Making a bootstrap see the offset charge of a Cooper-pair box with Josephson energy −2 cos φ + 0.25 cos 2φ − 3 cos 3φ

An island has H = 4(n − g)² + V in units of e²/2C, with V = −2 cos φ + 0.25 cos 2φ − 3 cos 3φ and offset charge g = 0.1. The phase has period 2π, and n = −i d/dφ counts Cooper pairs, with no cut-off. Bound the ground energy E₀.

Bounds, including those on ε and the shift, are rounded outwards (lower ones down, upper ones up). Gaps and percentages come from the printed numbers.

The charging energy is 4n² − 0.8n + 0.04. With u = exp(iφ), n − g has the same commutators as n, so squares alone can't prove more than the ground energy at g = 0. But charges are integers, which makes P = n(n − 1) nonnegative.

The bound that ignores the offset is min ε, where ε is the local energy of any exp F at g = 0. Take
  F = 0.39 cos φ + 0.01 cos 2φ + 0.07 cos 3φ
  ∂F = −0.39 sin φ − 0.02 sin 2φ − 0.21 sin 3φ
  ε = −0.3932 − 0.488 cos φ + 0.3866 cos 2φ − 0.4488 cos 3φ + 0.3284 cos 4φ + 0.0168 cos 5φ + 0.0882 cos 6φ
A sum of squares proves ε ≥ −0.9, so E₀ ≥ −0.9. On the charge states −1, 0, 1, 3,
  H = [4.84, −1, 0.125, 0; −1, 0.04, −1, −1.5; 0.125, −1, 3.24, 0.125; 0, −1.5, 0.125, 33.64],
and the vector (0.18, 1, 0.26, 0.04) gives E₀ ≤ −0.468.

Level L imposes ⟨O†O⟩ ≥ 0 on products of up to L of V's exponentials, or up to L − 1 and one charge, and ⟨O†PO⟩ ≥ 0 on products of up to L − 1. The duals are checked exactly. The gap is the distance to the best upper bound, relative to the shift E₀(g) − E₀(0) ≈ 0.0253.

L | free moments | lower bound without P | with P | gap | seconds
1 | 11 | −0.890 | −0.890 | 13 | 0.02
2 | 29 | −0.5764 | −0.5530 | 0.14 | 0.06
3 | 47 | −0.574804 | −0.549498 | 4.3×10⁻⁴ | 0.2
4 | 65 | −0.574799665 | −0.549487172 | 9.5×10⁻⁷ | 0.4

A trial state with |n| ≤ 30 gives E₀ ≤ −0.549487148. At g = 0, the last bound without P and a similar trial state put E₀(0) in [−0.574799665, −0.574799656], so the shift lies in [0.025312484, 0.025312517]. At level 2 the heaviest term with P is about 0.68 O†PO, with O ≈ 1 + 0.1u − 0.2u⁻¹, rounded to tenths and without any smaller terms.

kept at level 3 (selected cases) | lower bound | part of the full gain
no P | −0.57481 | 0%
only ⟨P⟩ ≥ 0 | −0.57481 | 0%
⟨O†PO⟩ with up to one exponential | −0.55097 | 94.2%
everything | −0.54950 | 100%

The last optimum without P has ⟨n⟩ = g and ⟨n(n − 1)⟩ = 0.040, so ⟨P⟩ ≥ 0 by itself doesn't exclude it.

As the offset varies:

g | E₀, from level 3 and a trial state
0.2 | [−0.478076, −0.478059]
0.3 | [−0.376510, −0.376483]
0.4 | [−0.278795, −0.278776]
0.5 | [−0.236244, −0.236232]